Raising a lower bound for paired electrons, a few operators at a time: 12 electrons in 8 orbitals of CuH₄⁻

CuH₄⁻, tetrahedral at the metal. Bond lengths in Å: Cu–H2, Cu–H3, Cu–H4, Cu–H5 1.51. We keep 12 electrons in 8 localized RHF/def2-SVP orbitals, and freeze the other 22. Filled in the mean field: 1 = dxy(Cu), 2 = dyz(Cu), 3 = σ(Cu–H2), 4 = σ(Cu–H3), 5 = σ(Cu–H4), 6 = σ(Cu–H5). Empty: 7 = dxz(Cu) + s(H2) − s(H3) − s(H4) + s(H5), 8 = s(Cu).

We keep only the states in which every orbital is empty or holds a pair (seniority zero), so that each orbital is a pseudospin. Let b_p remove the pair from orbital p, and n_p = b_p†b_p. Operators on different orbitals commute, b_p b_p = 0 and b_p b_p† = 1 − n_p. Then H = Σ ε_p n_p + Σ_(p<q) [V_pq n_p n_q + K_pq (b_p†b_q + b_q†b_p)], where ε is the energy of a pair, V the repulsion of two pairs and K the exchange integral. It is defined by these rounded values, in millihartree, and any others are zero.
ε1 = −12699, ε2 = −12699, ε3 = −7517, ε4 = −7517, ε5 = −7517, ε6 = −7517, ε7 = −9338, ε8 = −5495
V12 = 3853, V13 = 1706, V14 = 1706, V15 = 1706, V16 = 1706, V17 = 2494, V18 = 1347, V23 = 1706, V24 = 1706, V25 = 1706, V26 = 1706, V27 = 2494, V28 = 1347, V34 = 1057, V35 = 1057, V36 = 1009, V37 = 1334, V38 = 1149, V45 = 1009, V46 = 1057, V47 = 1334, V48 = 1149, V56 = 1057, V57 = 1334, V58 = 1149, V67 = 1334, V68 = 1149, V78 = 1213
K12 = 41, K13 = 9, K14 = 9, K15 = 9, K16 = 9, K17 = 21, K18 = 4, K23 = 9, K24 = 9, K25 = 9, K26 = 9, K27 = 21, K28 = 4, K34 = 13, K35 = 13, K36 = 16, K37 = 80, K38 = 33, K45 = 16, K46 = 13, K47 = 80, K48 = 33, K56 = 13, K57 = 80, K58 = 33, K67 = 80, K68 = 33, K78 = 37

E₀ is the lowest energy of this H for 6 pairs. Leaving out states can only raise the energy, so a lower bound for this H is not one for the whole active space. ⟨H⟩ is linear in the moments, the expectation values of normal-ordered products. As H is real, we can take the state to be real, so that a product and its adjoint have the same moment. Minimizing ⟨H⟩ over all values of the moments that meet a chosen set of necessary conditions is a semidefinite program, and gives a lower bound (the moment or sum-of-squares hierarchy, or bootstrap).

The conditions that we impose are:
- Products of occupations have the moments of some probability distribution over determinants with 6 pairs. Any other moment has the box bounds ±0.5.
- The square O†O has ⟨O†O⟩ ≥ 0 for every real combination O of the operators in a chosen basis, so that their moment matrix ⟨A†B⟩ is positive semidefinite. The basis can hold products of b, b† and n on up to two orbitals. The matrix has a block for each change in the number of pairs: b (with nb), b† (with nb†), b†b (with 1, n and nn), bb and b†b†. A moment enters the program when it first appears in H or in a condition, so a larger basis can bring new unknowns. So we test a candidate on the known part of its matrix, leaving out the operators whose products with it are new moments.

This H is small enough to diagonalize, so we do that first. To make a trial state, we take the main kets of the exact lowest state, and optimize and round their amplitudes. This trial state, which we don't normalize, gives an upper bound. Its kets list the orbitals that hold a pair.
ψ = 500|1 2 3 4 5 6⟩ − 55|1 2 3 4 5 7⟩ − 55|1 2 3 4 6 7⟩ − 55|1 2 3 5 6 7⟩ − 55|1 2 4 5 6 7⟩ − 14|1 3 4 5 6 7⟩ − 14|2 3 4 5 6 7⟩ − 9|1 2 3 4 5 8⟩ − 9|1 2 3 4 6 8⟩ − 9|1 2 3 5 6 8⟩ − 9|1 2 4 5 6 8⟩ + 2|1 2 3 4 7 8⟩ + 2|1 2 3 5 7 8⟩ + 2|1 2 4 5 7 8⟩ + 2|1 2 3 6 7 8⟩ + 2|1 2 4 6 7 8⟩ + 2|1 2 5 6 7 8⟩
Its energy is U ≈ −31758.004, and its correlation energy, counted from its first ket, is 39. The orbitals hold 2.00, 2.00, 1.98, 1.98, 1.98, 1.98, 0.10 and 0.00 electrons, each rounded separately. By the gap we mean U minus the lower bound, and by a gain or loss a rise or fall of the lower bound. We also use E₀ to judge our progress and decide when to stop.

We start with these operators in the basis:
Block b: b1, b2, b3, b4, b5, b6, b7, b8
The bound is then −31841.9.

At each step we look for single operators or small groups that would rule out the current minimizer, and shortlist them, mainly by cheap estimates that use ψ. We try each candidate by solving again, and keep the one that raises the bound most per operator. Those that we show or work through are picked afterwards: the winner, and a sample that favours large gains and violations. Choices are made before rounding, and ties or very near ties are broken arbitrarily. Gains, losses and computed bounds follow from the rounded gaps, so a very small gain or loss shows as zero. Moments, matrix entries, weights and other diagnostics are each rounded from unrounded values, so they can disagree in the last digits, or show as zero when small. Numbers are computed in floating point unless they are called proved. Proved bounds are rounded outwards, and the windows between them come from the printed numbers, as do percentages. By the minimizer we mean the optimal moments, taken near their analytic centre if they aren't unique.

The dual solution is a certificate: it writes ⟨H⟩ as the bound plus nonnegative terms, such as weighted squares. A term's slack is its value in ψ, so the slacks add up to the gap and show where the bound, or ψ, falls short. In a tight certificate, an operator's square can therefore have a large weight only if the operator nearly annihilates ψ. A certificate's split into squares isn't unique, so squares that we quote in different places can come from different splits. In tables, O combines the new operators, and perhaps some already in the basis, so that its square has a negative average at the minimizer.

Step 1. The gap is 83.9. We try 32 candidates, and show 6.
The off-diagonal moments that lower the minimizer's energy most, relative to ψ, are ⟨b1†b2⟩ = −0.5 (0.00 in ψ; coefficient 82 in ⟨H⟩, counting every term with this moment), ⟨b3†b7⟩ = −0.25 (−0.10 in ψ; coefficient 160 in ⟨H⟩), ⟨b4†b7⟩ = −0.25 (−0.10 in ψ; coefficient 160 in ⟨H⟩) and ⟨b5†b7⟩ = −0.25 (−0.10 in ψ; coefficient 160 in ⟨H⟩).
add | O | ⟨O†O⟩ | in ψ | gain
b2†b1, n2 | b2†b1 + 0.5 n2 | −0.20 | 0.25 | 6.5
n2b1 | b1 − 0.9 n2b1 + 0.5 b2 | −0.19 | 0.26 | 7.0
n4b2 | b2 − 0.9 n4b2 + 0.3 b4 | −0.091 | 0.11 | 0.1
b1†, b2† | b1† + b2† | −0.86 | 0.003 | 21.8
b3†, b4†, b6† | b4† − 0.7 b3† − 0.7 b6† | −1.4 | <0.01 | 2.1
n1b2†, n2b1† | n1b2† + n2b1† | −0.86 | 0.003 | 21.8
We keep b1† and b2†. The new certificate has b1† in the square of b1† + b2†, with weight 28, and its cross terms with b1† supply 56 of the coefficient 82 of ⟨b1†b2⟩ in ⟨H⟩.

If a square averages to −v at the minimizer, forcing it up to zero should raise the bound by about kv²/2, where k is its stiffness. A new operator often gains more than that, since it allows other squares too. One extra solve gives the stiffness of every square: 1/k = gᵀ(∇²Φ)⁻¹g, where g is the gradient of that average with respect to the independent moments, and Φ = −μ Σ log det is the interior-point solver's barrier, summed over the blocks and scalar inequalities, at the central path's point with μ = gap/200. These estimates can be a poor guide, so we leave them out at steps where box bounds account for much of the gap.

Step 2. The gap is 62.1. We try 30 candidates, and show 7.
Off the diagonal, the energy is lowered most by ⟨b3†b7⟩ = −0.28 (−0.10 in ψ; coefficient 160 in ⟨H⟩), ⟨b4†b7⟩ = −0.28 (−0.10 in ψ; coefficient 160 in ⟨H⟩), ⟨b5†b7⟩ = −0.28 (−0.10 in ψ; coefficient 160 in ⟨H⟩) and ⟨b6†b7⟩ = −0.28 (−0.10 in ψ; coefficient 160 in ⟨H⟩).
The minimizer has ⟨b1†b6⟩ = −0.46 (0.00 in ψ; coefficient 18 in ⟨H⟩), ⟨n1⟩ = 0.92 and ⟨n1n6⟩ = 0.92. For O = n1b6† + 0.9 b1†,
⟨O†O⟩ = [⟨n1⟩ − ⟨n1n6⟩] + 0.81[1 − ⟨n1⟩] + 1.8⟨b1†b6⟩ = 0.00 + 0.06 − 0.83 = −0.77, against 0.018 in ψ.
Adding n1b6† would bring in the new moment ⟨n1b2†b6⟩, and give the enlarged matrix the lowest eigenvalue −0.42, whose eigenvector's square has stiffness 99, which suggests a gain of 8.7. It gains 1.9.
Other candidates:
add | lowest eigenvector of the enlarged matrix | eigenvalue −v | eigenvector's square in ψ | k | kv²/2 | gain
n5b1 | 0.7 b1 − 0.6 n5b1 + 0.3 b5 | −0.10 | 0.10 | 560 | 2.8 | 1.6
n6b1 | 0.7 b1 − 0.6 n6b1 + 0.3 b6 | −0.10 | 0.10 | 560 | 2.8 | 1.6
b3† | 0.7 b3† + 0.5 b1† + 0.5 b2† | −0.65 | 0.011 | 120 | 25 | 7.2
b4† | 0.7 b4† + 0.5 b1† + 0.5 b2† | −0.65 | 0.011 | 120 | 25 | 7.2
b5† | 0.7 b5† + 0.5 b1† + 0.5 b2† | −0.65 | 0.011 | 120 | 25 | 7.2
b7† | 0.7 b1† + 0.7 b2† − 0.3 b7† | −0.13 | 0.14 | 1400 | 12 | 9.8
We keep b7†.

Step 3. The gap is 52.3. We try 30 candidates, and show 9.
Slack in each block or other part of the certificate, leaving out any that rounds to zero: determinants 10, b 24, b† 18.
Terms with most slack, taking at most one from each block: the square of b7 + 0.18 b3 + 0.18 b4 + 0.18 b5 + … with weight 453 has 18; the square of b1† + b2† − 0.51 b7† with weight 59 has 18.
(a) The minimizer has ⟨b1†b3⟩ = −0.48 (0.00 in ψ; coefficient 18 in ⟨H⟩), ⟨n1⟩ = 0.94 and ⟨n3⟩ = 1.00. For O = b3† + 0.9 b1†,
⟨O†O⟩ = [1 − ⟨n3⟩] + 0.81[1 − ⟨n1⟩] + 1.8⟨b1†b3⟩ = 0.00 + 0.05 − 0.86 = −0.81, against 0.018 in ψ.
Adding b3† would give eigenvalue −0.63 and stiffness 45, so we expect 8.9. It gains 3.9.
(b) The minimizer has ⟨b1†b5⟩ = −0.48 (0.00 in ψ; coefficient 18 in ⟨H⟩) and ⟨n5⟩ = 1.00. For O = b5† + 0.9 b1†,
⟨O†O⟩ = [1 − ⟨n5⟩] + 0.81[1 − ⟨n1⟩] + 1.8⟨b1†b5⟩ = 0.00 + 0.05 − 0.86 = −0.81, against 0.018 in ψ.
Adding b5† would give eigenvalue −0.63 and stiffness 45, so we expect 8.9. It gains 3.9.
Gains from other candidates: n3b7 → 1.7; b6† → 3.9; n1b5† → 0.9; n3b4† and n4b3† → 0.8; n7b3† → 1.7; n5b6† and n6b5† → 0.8; n7b6† → 1.7.
We keep b3†. To see why b3† and b7† go together, note that b3†|1 2 4 5 6 7⟩ = b7†|1 2 3 4 5 6⟩. These kets have amplitudes −55 and 500 in ψ, so they cancel in b3† + 0.11 b7†. Its square averages to 0.00032 in ψ, against 0.012 for b3† alone. The new certificate has b3† in the square of b3† + 0.05 b7† + 0.013 b1† + …, with weight 194, and its cross terms with b3† supply 5.2 of the coefficient 18 of ⟨b1†b3⟩ in ⟨H⟩.

Step 4. The gap is 48.4. We try 30 candidates, and show 12.
(a) The minimizer has ⟨b3†b6⟩ = −0.5 (0.01 in ψ; coefficient 32 in ⟨H⟩), ⟨n3⟩ = 1.00 and ⟨n6⟩ = 1.00. For O = b3† + b6†,
⟨O†O⟩ = [1 − ⟨n3⟩] + [1 − ⟨n6⟩] + 2⟨b3†b6⟩ = 0.00 + 0.00 − 1.00 = −1.00, against 0.05 in ψ.
Adding b6† would give eigenvalue −0.85 and stiffness 130, so we expect 47. It gains 14.4.
(b) The minimizer has ⟨b1†b4⟩ = −0.5 (0.00 in ψ; coefficient 18 in ⟨H⟩), ⟨n1⟩ = 0.97 and ⟨n1n4⟩ = 0.97. For O = b1† + n1b4†,
⟨O†O⟩ = [1 − ⟨n1⟩] + [⟨n1⟩ − ⟨n1n4⟩] + 2⟨b1†b4⟩ = 0.03 + 0.00 − 1.00 = −0.97, against 0.02 in ψ.
Adding n1b4† would bring in the new moments ⟨n1b2†b4⟩, ⟨n1b3†b4⟩ and ⟨n1b4†b7⟩, and give eigenvalue −0.48 and stiffness 66, so we expect 7.6. It gains 1.9.
Gains from other candidates: b6†b3, n6 and n3n6 → 3.6; n4b1 → 1.7; n4b2 → 1.7; n4b6 → 2.6; n5b1 → 1.7; n6b2 → 3.5; n6b3 → 3.5; b4† → 6.2; n2b4† → 1.9; n7b6† → 3.9.
We keep b6†. Note that b6†|1 2 3 4 5 7⟩ = b7†|1 2 3 4 5 6⟩. These kets have amplitudes −55 and 500 in ψ, so they cancel in b6† + 0.11 b7†. Its square averages to 0.00032 in ψ, against 0.012 for b6† alone. The new certificate has b6† in the square of b6† + 0.07 b7† + 0.023 b3† + …, with weight 235, and its cross terms with b6† supply 11 of the coefficient 32 of ⟨b3†b6⟩ in ⟨H⟩.

Step 5. The gap is 34.0. We try 31 candidates, and show 9.
Slack by part: box bounds 8.0, determinants 6.0, b 13.7, b† 6.3.
Off the diagonal, the energy is lowered most by ⟨b1†b4⟩ = −0.5 (0.00 in ψ; coefficient 18 in ⟨H⟩), ⟨b1†b5⟩ = −0.5 (0.00 in ψ; coefficient 18 in ⟨H⟩), ⟨b2†b4⟩ = −0.5 (0.00 in ψ; coefficient 18 in ⟨H⟩) and ⟨b2†b5⟩ = −0.5 (0.00 in ψ; coefficient 18 in ⟨H⟩).
The minimizer has ⟨b1†b4⟩ = −0.5 (0.00 in ψ; coefficient 18 in ⟨H⟩), ⟨n1⟩ = 0.99, ⟨n4⟩ = 1 and ⟨n1n4⟩ = 0.99. For O = b4†b1 + 0.8 n4 − 0.5 n1n4,
⟨O†O⟩ = [⟨n1⟩ − ⟨n1n4⟩] + 0.64⟨n4⟩ + 0.25⟨n1n4⟩ + 1.6⟨b1†b4⟩ − 0.8⟨n1n4⟩ = 0.00 + 0.64 + 0.25 − 0.80 − 0.79 = −0.70, against 0.11 in ψ.
Adding b4†b1, n4 and n1n4 would give eigenvalue −0.38 and stiffness 270, so we expect 19. They gain 2.8.
Other candidates:
add | eigenvector | −v | in ψ | k | kv²/2 | gain
b4†b2, n4, n2n4 | 0.7 b4†b2 + 0.6 n4 − 0.4 n2n4 | −0.38 | 0.032 | 270 | 19 | 2.8
b5†b2, n5, n2n5 | 0.7 b5†b2 + 0.6 n5 − 0.4 n2n5 | −0.38 | 0.032 | 270 | 19 | 2.8
n1b5 | 0.7 b5 − 0.6 n1b5 + 0.3 b1 | −0.11 | 0.11 | 870 | 5.3 | 2.5
n4b1 | 0.7 b1 − 0.6 n4b1 + 0.3 b4 | −0.12 | 0.11 | 850 | 6.1 | 2.8
b4† | 0.7 b4† + 0.5 b1† + 0.5 b2† + 0.2 b3† + … | −0.77 | 0.024 | 24 | 7.1 | 7.6
b5† | 0.7 b5† + 0.5 b1† + 0.5 b2† + 0.2 b3† + … | −0.77 | 0.024 | 24 | 7.1 | 7.6
n1b4† | 0.7 n1b4† + 0.7 b1† | −0.49 | 0.009 | 180 | 22 | 2.8
n2b4† | 0.7 n2b4† + 0.7 b2† | −0.49 | 0.009 | 180 | 22 | 2.8
We keep b4†. Note that b4†|1 2 3 5 6 7⟩ = b7†|1 2 3 4 5 6⟩. These kets have amplitudes −55 and 500 in ψ, so they cancel in b4† + 0.11 b7†. Its square averages to 0.00032 in ψ, against 0.012 for b4† alone. The new certificate has b4† in the square of b4† + 0.06 b7† + 0.03 b1† + 0.03 b2† + …, with weight 169, and its cross terms with b4† supply 9.4 of the coefficient 18 of ⟨b1†b4⟩ in ⟨H⟩.

Step 6. The gap is 26.38. We try 31 candidates, and show 7.
Terms with most slack: the square of b7 + 0.3 b8 + 0.27 b5 + 0.2 b4 + … with weight 204 has 13; 6.5(0.5 + ⟨b1†b5⟩) has 3.3.
The minimizer has ⟨b1†b5⟩ = −0.5 (0.00 in ψ; coefficient 18 in ⟨H⟩), ⟨n5⟩ = 1 and ⟨n1n5⟩ = 1.00. For O = b1†b5 − 0.6 n5 + 0.8,
⟨O†O⟩ = [⟨n5⟩ − ⟨n1n5⟩] + 0.36⟨n5⟩ + 0.64 + 1.6⟨b1†b5⟩ − 0.96⟨n5⟩ = 0.00 + 0.36 + 0.64 − 0.80 − 0.96 = −0.76, against 0.053 in ψ.
Adding the constant, b1†b5 and n5 gains 4.75.
Other candidates:
add | O | ⟨O†O⟩ | in ψ | gain
n2b5 | b5 − 0.9 n2b5 + 0.4 b2 | −0.23 | 0.17 | 4.26
n4b5 | b5 − 0.9 n4b5 + 0.4 b4 | −0.23 | 0.19 | 2.83
n5b1 | b1 − 0.9 n5b1 + 0.4 b5 | −0.23 | 0.18 | 4.60
n6b5 | b5 − 0.9 n6b5 + 0.3 b6 | −0.10 | 0.12 | 0.53
b5† | b1† + b5† | −1.0 | 0.02 | 23.89
n2b5† | b2† + n2b5† | −1.0 | 0.02 | 4.75
We keep b5†. Note that b5†|1 2 3 4 6 7⟩ = b7†|1 2 3 4 5 6⟩. These kets have amplitudes −55 and 500 in ψ, so they cancel in b5† + 0.11 b7†. Its square averages to 0.00032 in ψ, against 0.012 for b5† alone. The new certificate has b5† in the square of b5† + 0.13 b7† + 0.03 b4† + …, with weight 431, and its cross terms with b5† supply 108 of the coefficient 160 of ⟨b5†b7⟩ in ⟨H⟩.

Step 7. The gap is 2.490. We try 14 candidates, and show 7.
Slack by part: determinants 0.32, b 1.51, b† 0.66.
Terms with most slack: the square of b8 + 0.68 b7 + 0.1 b3 + 0.1 b4 + … with weight 349 has 1.0; the square of b3† + b4† + b5† + b6† + … with weight 115 has 0.6.
Off the diagonal, the energy is lowered most by ⟨b3†b8⟩ = −0.032 (−0.018 in ψ; coefficient 66 in ⟨H⟩), ⟨b4†b8⟩ = −0.032 (−0.018 in ψ; coefficient 66 in ⟨H⟩), ⟨b5†b8⟩ = −0.032 (−0.018 in ψ; coefficient 66 in ⟨H⟩) and ⟨b6†b8⟩ = −0.032 (−0.018 in ψ; coefficient 66 in ⟨H⟩).
The minimizer has ⟨b3†b6⟩ = 0.0127 (0.0118 in ψ; coefficient 32 in ⟨H⟩), ⟨n6⟩ = 0.9873 and ⟨n3n6⟩ = 0.9765. For O = n6b3† − 0.9 b6†,
⟨O†O⟩ = [⟨n6⟩ − ⟨n3n6⟩] + 0.81[1 − ⟨n6⟩] − 1.8⟨b3†b6⟩ = 0.01080 + 0.01029 − 0.02286 = −0.00177, against 0.00013 in ψ.
Adding n6b3† would bring in 5 new moments, and give eigenvalue −0.0012 and stiffness 29000, so we expect 0.021. It gains 0.000.
Other candidates:
add | eigenvector | −v | in ψ | k | kv²/2 | gain
1, b6†b7, b7†b8 | 0.8 b7†b8 − 0.6 b6†b7 − 0.08 | −0.0013 | 0.00025 | 1800000 | 1.5 | 0.799
n7, b7†b8 | b7†b8 − 0.3 n7 | −0.0036 | 0.00053 | 360000 | 2.3 | 0.946
n7b8 | 0.8 b8 − 0.5 n7b8 − 0.2 b7 | −0.0023 | 0.00044 | 900000 | 2.4 | 0.946
b8† | 0.5 b3† + 0.5 b4† + 0.5 b5† + 0.06 b8† + … | −0.0035 | 0.00072 | 570000 | 3.5 | 2.031
n4b5†, n5b4† | 0.6 n4b5† − 0.6 n5b4† − 0.4 b4† + 0.4 b5† | −0.0032 | <0.00001 | 4700 | 0.024 | 0.000
n7b8†, n8b7† | n8b7† − 0.3 n7b8† + … | −0.0039 | 0.00074 | 290000 | 2.2 | 0.947
We keep b8†.

Step 8. The gap is 0.459. We try 16 candidates, and show 8.
Slack by part: determinants 0.325, b 0.050, b† 0.084.
(a) The minimizer has ⟨n7n8⟩ = 0.0019 (0.0001 in ψ). For A = n8b7† and B = b8†,
⟨A†A⟩ = ⟨n8⟩ − ⟨n7n8⟩ = 0
⟨A†B⟩ = ⟨b7†b8⟩ = 0.0090, ⟨B†B⟩ = 1 − ⟨n8⟩ = 1.00
So O = A − 0.01B has ⟨O†O⟩ = −0.000080, against 0.0012 in ψ.
Adding n8b7† would bring in 6 new moments, and give eigenvalue −0.000081 and stiffness 7100000, so we expect 0.023. It gains 0.021.
(b) The minimizer has ⟨n7n8⟩ = 0.0019 (0.0001 in ψ), ⟨b7†b8⟩ = 0.0090 (0.0075 in ψ; coefficient 74 in ⟨H⟩), ⟨n7⟩ = 0.048 and ⟨n8⟩ = 0.0019. For O = n8 − 0.6 n7n8 − 0.2 b8†b7,
⟨O†O⟩ = ⟨n8⟩ + 0.36⟨n7n8⟩ + 0.04[⟨n7⟩ − ⟨n7n8⟩] − 1.2⟨n7n8⟩ − 0.4⟨b7†b8⟩ = 0.00190 + 0.00068 + 0.00184 − 0.00228 − 0.00360 = −0.00146, against 0.00014 in ψ.
Adding b8†b7, n8 and n7n8 would give eigenvalue −0.0010 and stiffness 870000, so we expect 0.44. They gain 0.365.
Gains from other candidates: the constant, b1†b7 and b7†b8 → 0.166; n7b8 → 0.363; n3b6† → 0.000; n4b5† and n5b4† → 0.000; n5b4† → 0.000; n7b8† and n8b7† → 0.365.
We keep n7b8. The new certificate has n7b8 in the square of b8 − n7b8 − 0.15 b7, with weight 261.

With 9 operators added, the bound is −31758.100 and the gap is 0.096. We stop here, because little is left to gain in this way.

Gains from completing one block: b†b → 0.072; b → 0.070; b† → 0.071; bb → 0.000; b†b† → 0.008.
Putting every allowed operator into the basis would leave a gap of 0.024.

To see which of the first 7 choices still matter, we take each out of the final basis in turn:
operators | gain when added | loss if removed now
b1†, b2† | 21.8 | 67.8
b7† | 9.8 | 18.42
b3† | 3.9 | 25.99
b6† | 14.4 | 25.99
b4† | 7.6 | 25.99
b5† | 23.89 | 25.99
b8† | 2.031 | 1.448

For a proof in whole numbers, we take the conditions that we chose, and leave out operators or split blocks wherever that loses little. We then search for whole numbers near their sum-of-squares certificate for 40⟨H⟩, by lattice reduction and simulated annealing, having found nothing good enough for 20⟨H⟩. Each Gram matrix Z below is given by its lower triangle. It is positive semidefinite, since in Gaussian elimination no pivot is negative, and a zero pivot has only zeros beside it, and so Σ Z_AB ⟨A†B⟩ ≥ 0.

b8: 38524
n7b8: −13880 14488
b7: 1255 2190 828
b3: 816 0 114 27
b4: 816 0 114 27 27
b5: 816 0 114 27 27 27
b6: 816 0 114 27 27 27 27
b1: 146 0 22 5 5 5 5 1
b2: 146 0 22 5 5 5 5 1 1
Pivots: 38524, 9487, 51, 0.007, 0, 0, 0, 0.02, 0

b5†: 25965
b3†: 493 25960
b4†: 613 493 25959
b6†: 493 613 493 25955
b1†: 355 355 355 355 20916
b2†: 355 355 355 355 1639 20910
b7†: 3086 3086 3086 3086 818 818 1421
b8†: 504 504 504 504 14 14 225 37
Pivots: 25965, 25951, 25936, 25923, 20898, 20766, 0.16, 0.10

Subtract the averages of all these from 40⟨H⟩. For example, these coefficients of 40⟨H⟩ split as follows:
⟨b3†b7⟩: 6400 = 228 (b) + 6172 (b†)
⟨b3†b8⟩: 2640 = 1632 (b) + 1008 (b†)
⟨b4†b7⟩: 6400 = 228 (b) + 6172 (b†)
⟨b5†b7⟩: 6400 = 228 (b) + 6172 (b†)
⟨b6†b7⟩: 6400 = 228 (b) + 6172 (b†)
The part of the remainder that has only occupations is −147123 − 487045⟨n1⟩ − 487051⟨n2⟩ − 274747⟨n3⟩ − 274748⟨n4⟩ − 274742⟨n5⟩ − 274752⟨n6⟩ − 372927⟨n7⟩ − 258287⟨n8⟩ + 154120⟨n1n2⟩ + 68240⟨n1n3⟩ + 68240⟨n1n4⟩ + 68240⟨n1n5⟩ + 68240⟨n1n6⟩ + 99760⟨n1n7⟩ + 53880⟨n1n8⟩ + 68240⟨n2n3⟩ + 68240⟨n2n4⟩ + 68240⟨n2n5⟩ + 68240⟨n2n6⟩ + 99760⟨n2n7⟩ + 53880⟨n2n8⟩ + 42280⟨n3n4⟩ + 42280⟨n3n5⟩ + 40360⟨n3n6⟩ + 53360⟨n3n7⟩ + 45960⟨n3n8⟩ + 40360⟨n4n5⟩ + 42280⟨n4n6⟩ + 53360⟨n4n7⟩ + 45960⟨n4n8⟩ + 42280⟨n5n6⟩ + 53360⟨n5n7⟩ + 45960⟨n5n8⟩ + 53360⟨n6n7⟩ + 45960⟨n6n8⟩ + 61792⟨n7n8⟩.
Its lowest values on determinants are −1270328 on n1n2n3n4n5n6, −1270313 on n1n2n3n4n6n7, −1270308 on n1n2n4n5n6n7, −1270307 on n1n2n3n5n6n7, −1270303 on n1n2n3n4n5n7 and −1270090 on n2n3n4n5n6n7.
Every other moment cancels.
So E₀ ≥ −1270328/40. The computed bound was −31758.100, so this shorter proof gives up 0.100.

With the trial state, we have proved −31758.200 ≤ E₀ ≤ −31758.004, a window of 0.196, or 0.50% of ψ's correlation energy. Our earlier diagonalization gave E₀ ≈ −31758.028, so the lower bound is off by 0.172 and the upper by 0.024.